A waveguide of width 4 with three bulges

x | 0 | 1 | 4 | 10 | 12 | 15 | 21 | 27 | 28 | 30
ceiling | 4 | 2 | 3 | 7 | 6 | 3 | 6 | 3 | 4 | 1
floor | 0 | 0 | −1 | 0 | 1 | 0 | 1 | −1 | −2 | −3

Two hard walls run straight between these heights, and level beyond them. Bound the eigenvalues λₙ of −∇² below the continuum.

Bounds are rounded outwards (lower ones down, upper ones up), and all levels with the potential V are rounded down. Gaps and percentages come from the printed numbers.

The continuum's edge is π²/16 = 0.6168503. A cross-section of width w costs at least V = π²/w², so the lowest level of −f″ + Vf is a lower bound. Trial states f(x) times the local transverse ground state instead see W = V + (π²(a² + ab + b²)/3 + (a − b)²/4)/w², where a and b are the floor's and ceiling's slopes. So every level of −f″ + Wf is an upper bound (Born–Huang).

x | w | a, b | Ww²
0 to 1 | 4 to 2 | 0, −2 | 7π²/3 + 1 = 24.03
1 to 4 | 2 to 4 | −1/3, 1/3 | 28π²/27 + 1/9 = 10.35
4 to 10 | 4 to 7 | 1/6, 2/3 | 43π²/36 + 1/16 = 11.85
10 to 12 | 7 to 5 | 1/2, −1/2 | 13π²/12 + 1/4 = 10.94
12 to 15 | 5 to 3 | −1/3, −1 | 40π²/27 + 1/9 = 14.73
15 to 21 | 3 to 5 | 1/6, 1/2 | 121π²/108 + 1/36 = 11.09
21 to 27 | 5 to 4 | −1/3, −1/2 | 127π²/108 + 1/144 = 11.61
27 to 28 | 4 to 6 | −1, 1 | 4π²/3 + 1 = 14.16
28 to 30 | 6 to 4 | −1/2, −3/2 | 25π²/12 + 1/4 = 20.81

At the energy edge − κ², the solution that decays on the left starts with f′/f = κ. By Sturm, a level lies lower exactly if f has a node or ends with f′/f < −κ. In unit steps, integrate with each step's least V at κ = 0.54, and with its largest W at κ = 0.39. The integration carries unrounded values.

to x | w there | least V | f′/f | largest W | f′/f
1 | 2 | 0.617 | 0.540 | 6.007 | 2.324
2 | 8/3 | 1.388 | 0.952 | 2.587 | 1.493
3 | 10/3 | 0.888 | 0.791 | 1.455 | 1.051
4 | 4 | 0.617 | 0.614 | 0.931 | 0.761
5 | 9/2 | 0.487 | 0.485 | 0.741 | 0.597
6 | 5 | 0.395 | 0.375 | 0.585 | 0.453
7 | 11/2 | 0.326 | 0.274 | 0.474 | 0.318
8 | 6 | 0.274 | 0.173 | 0.392 | 0.184
9 | 13/2 | 0.234 | 0.067 | 0.329 | 0.035
10 | 7 | 0.201 | −0.058 | 0.281 | −0.156
11 | 6 | 0.201 | −0.200 | 0.304 | −0.390
12 | 5 | 0.274 | −0.316 | 0.438 | −0.688
13 | 13/3 | 0.395 | −0.358 | 0.785 | −1.057
14 | 11/3 | 0.526 | −0.257 | 1.096 | −4.4
15 | 3 | 0.734 | 0.135 | 1.637 | node
16 | 10/3 | 0.888 | 0.549 | 1.232 | –
17 | 11/3 | 0.734 | 0.613 | 0.998 | –
18 | 4 | 0.617 | 0.564 | 0.825 | –
19 | 13/3 | 0.526 | 0.492 | 0.693 | –
20 | 14/3 | 0.453 | 0.417 | 0.590 | –
21 | 5 | 0.395 | 0.345 | 0.509 | –
22 | 29/6 | 0.395 | 0.309 | 0.497 | –
23 | 14/3 | 0.422 | 0.310 | 0.533 | –
24 | 9/2 | 0.453 | 0.334 | 0.573 | –
25 | 13/3 | 0.487 | 0.370 | 0.618 | –
26 | 25/6 | 0.526 | 0.414 | 0.669 | –
27 | 4 | 0.568 | 0.462 | 0.726 | –
28 | 6 | 0.274 | 0.279 | 0.885 | –
29 | 5 | 0.274 | 0.177 | 0.832 | –
30 | 4 | 0.395 | 0.209 | 1.301 | –

The first ends above −0.54 with no node, so no level is below 0.3252. The second has a node, so λ₁ ≤ 0.4648. These and finer steps give these levels, where with V only the first is a bound:

step | levels with V | with W
1 | 0.3315, 0.4637, 0.5409, 0.5769 | 0.4627
1/4 | 0.3528, 0.4930, 0.5691, 0.61571 | 0.4288, 0.6041
1/32 | 0.3599, 0.5017, 0.5787 | 0.4202, 0.5971

Cutting off a lead 1.5 widths down with a Robin wall of coefficient κ leaves a tail that costs at least its threshold minus κ². So λₙ is at least the smaller of that and the cut region's n-th level, which finite elements bound by Lehmann–Goerisch. The same functions, with tails that decay at the rate κ, give upper bounds. Binding is the edge minus the upper bound.

n | κ | lower | upper | binding/edge | gap/binding
1 | 0.4593 | 0.405819 | 0.405820 | 34.2% | 0.00047%
2 | 0.2028 | 0.575685 | 0.575696 | 6.67% | 0.027%

Neumann cuts at x = 0 and 30 leave level 3 at or above 0.6831, so exactly two levels lie below the edge. Of the binding energies of the first two, in steps of 1/32, V gives 122% and 280%, and W gives 93% and 48%. The stepped V also has one spurious level.